Classical Heisenberg spins on the fcc lattice, with J₁, J₂, J₃ and J₆

The infinite fcc lattice consists of the integer points (x, y, z) with x + y + z even, with metric R² = x² + y² + z². Each site has a classical unit vector S in three dimensions, and H = Σ J Sᵢ·Sⱼ, counting each pair once, with couplings labelled by symmetry class.

class | R² | example | pairs per site
1 | 2 | (0,0,0) to (1,1,0) | 6
2 | 4 | (0,0,0) to (2,0,0) | 3
3 | 6 | (0,0,0) to (2,1,1) | 12
6 | 12 | (0,0,0) to (2,2,2) | 4

Bound the ground-state energy per site, E₀, for (J₁, J₂, J₃, J₆) = (−3, −2, −2, 1), (12, −3, −5, −4), (4, −1, −1, 1) and (10, −4, 1, −1).

Decimal bounds are rounded outwards (lower ones down, upper ones up). The field that saturates the spins is rounded up, and gaps come from the printed bounds.

The Luttinger–Tisza method relaxes |S| = 1 on every site to ⟨|S|²⟩ = 1 on average. The energy is then a quadratic form in Fourier modes, so E₀ ≥ min λ(k), where λ is Λ = ½ Σ J e^(ik·r), summed over the separations r. Here k·r = ux + vy + wz.
Λ = 2J₁(cos u cos v + cos u cos w + cos v cos w) + J₂(cos 2u + cos 2v + cos 2w) + 4J₃(cos 2u cos v cos w + cos u cos 2v cos w + cos u cos v cos 2w) + 4J₆ cos 2u cos 2v cos 2w

Symmetric points of the zone give:
k₁ = (0°, 0°, 0°): 6J₁ + 3J₂ + 12J₃ + 4J₆
k₂ = (180°, 0°, 0°): 3J₂ + 4J₆ − 2J₁ − 4J₃
k₃ = (180°, 90°, 0°): J₂ + 4J₃ − 2J₁ − 4J₆
k₄ = (90°, 90°, 90°): −3J₂ − 4J₆

For (−3, −2, −2, 1), in terms of each class's mean C = ⟨Sᵢ·Sⱼ⟩, the energy per site is E = −18C₁ − 6C₂ − 24C₃ + 4C₆ ≥ −52. A squared sum of the spins a, b, c, … of a cluster is never negative, and averaging it over the cluster's symmetry images constrains these means. Brackets give the classes of its pairs. Elaborate squares can do better than simple ones, but are listed only where they match the best bound from λ.
On the triangle a (0,0,0), b (1,1,0), c (2,2,2) [ab in class 1; bc in 3; ac in 6], ⟨|2b − a − c|²⟩ = 6 − 4C₁ − 4C₃ + 2C₆, so L₁ = 3 − 2C₁ − 2C₃ + C₆ ≥ 0. So E + 44 = 4L₁ + 10(1 − C₁) + 6(1 − C₂) + 16(1 − C₃) ≥ 0.
In floating point, λ = −44, 12, −8, 2 at the symmetric points. The least found is −44, at k₁.
Collinear spins at azimuth k·r on the site at r, with k = (0°, 0°, 0°), all at polar angle 90° (as whenever none is given), have C = (1, 1, 1, 1) and E = −44. So E₀ = −44. Relative to the size of the upper bound, the gaps were 18% (bonds) and 0 (squares).

For (12, −3, −5, −4), E = 72C₁ − 9C₂ − 60C₃ − 16C₆ ≥ −157.
On the 5-site cluster a (0,0,0), b (1,1,0), c (1,0,1), d (0,1,1), e (2,2,2) [ab, ac, ad, bc, bd, cd in 1; be, ce, de in 3; ae in 6], L₂ = ⟨|a + b + c + d − e|²⟩ = 5 + 12C₁ − 6C₃ − 2C₆ ≥ 0.
On the rectangle a (0,0,0), b (2,0,0), c (0,1,1), d (2,1,1) [ac, bd in 1; ab, cd in 2; ad, bc in 3], ⟨|b + d − a − c|²⟩ = 4 + 4C₁ − 4C₂ − 4C₃, so L₃ = 1 + C₁ − C₂ − C₃ ≥ 0.
On the tetrahedron a (0,−1,−1), b (2,0,0), c (1,1,0), d (1,0,1) [bc, bd, cd in 1; ab, ac, ad in 3], L₄ = ⟨|b + c + d − 2a|²⟩ = 7 + 6C₁ − 12C₃ ≥ 0.
On the sites of L₂, ⟨|a + b + c + d − 2e|²⟩ = 8 + 12C₁ − 12C₃ − 4C₆, so L₅ = 2 + 3C₁ − 3C₃ − C₆ ≥ 0. So E + 45 = (9/4)L₂ + 9L₃ + (1/4)L₄ + (23/2)L₅ ≥ 0.
Here λ = −13, −29, −31, 25 at the symmetric points. A numerical search suggests the line k = (q, q, 0). Along it, with t = cos q, λ = −64t⁴ − 80t³ + 56t² + 88t − 13, which is least at t = −0.5256. The least found is −37.0508, at k = (121.7°, 121.7°, 0°). A grid of N steps along each reciprocal period misses at most B(2π/N)²/8, where B sums bounds on Λ's second derivatives in those phases. With B = 549, the grids N = 8, 64, 8192 (refined only where needed, in interval arithmetic) have the least λ = −34.9411, −36.9841, −37.0508, and so prove E₀ ≥ −77.3, −37.65, −37.0509, in 0.6 s.
Coplanar spins with k = (180°, 58.3°, 58.3°) have C = (−0.2582743, 0.0348273, 0.2488966, 0.2004882) and E ≤ −37.0508. So −37.0509 ≤ E₀ ≤ −37.0508. The gaps were 324% (bonds), 21% (squares) and 0.00027% (Luttinger–Tisza, all from the grid and rounding). The lower bound used only ⟨|S|²⟩ = 1, so it holds for every mode. The uniform mode has eigenvalue −13, so at magnetization M, E ≥ −37.0509 + 24.0509M², and a field h ≥ 48.11, which adds −hM, saturates the spins.

For (4, −1, −1, 1), E = 24C₁ − 3C₂ − 12C₃ + 4C₆ ≥ −43.
On the regular tetrahedron a (0,0,0), b (1,1,0), c (1,0,1), d (0,1,1) [all pairs in class 1], ⟨|a + b + c + d|²⟩ = 4 + 12C₁, so L₆ = 1 + 3C₁ ≥ 0.
On the sites of L₄, ⟨|b + c + d − a|²⟩ = 4 + 6C₁ − 6C₃, so L₇ = 2 + 3C₁ − 3C₃ ≥ 0. So E + 17 = 3L₃ + 4L₆ + 3L₇ + 4(1 + C₆) ≥ 0.
Here λ = 13, −3, −17, −1 at the symmetric points. The least found is −17, at k₃.
Coplanar spins with k = (180°, 90°, 0°) have C = (−1/3, 1/3, 1/3, −1) and E = −17. So E₀ = −17. The gaps were 153% (bonds) and 0 (squares).

For (10, −4, 1, −1), E = 60C₁ − 12C₂ + 12C₃ − 4C₆ ≥ −88.
On the tetrahedron a (−1,−1,0), b (0,0,0), c (1,0,1), d (0,1,1) [ab, bc, bd, cd in 1; ac, ad in 3], ⟨|a + b + c + d|²⟩ = 4 + 8C₁ + 4C₃, so L₈ = 1 + 2C₁ + C₃ ≥ 0. So E + 40 = 12L₆ + 12L₈ + 12(1 − C₂) + 4(1 − C₆) ≥ 0.
Here λ = 56, −40, −16, 16 at the symmetric points. The least found is −40, at k₂.
Collinear spins with k = (180°, 0°, 0°) have C = (−1/3, 1, −1/3, 1) and E = −40. So E₀ = −40. The gaps were 120% (bonds) and 0 (squares).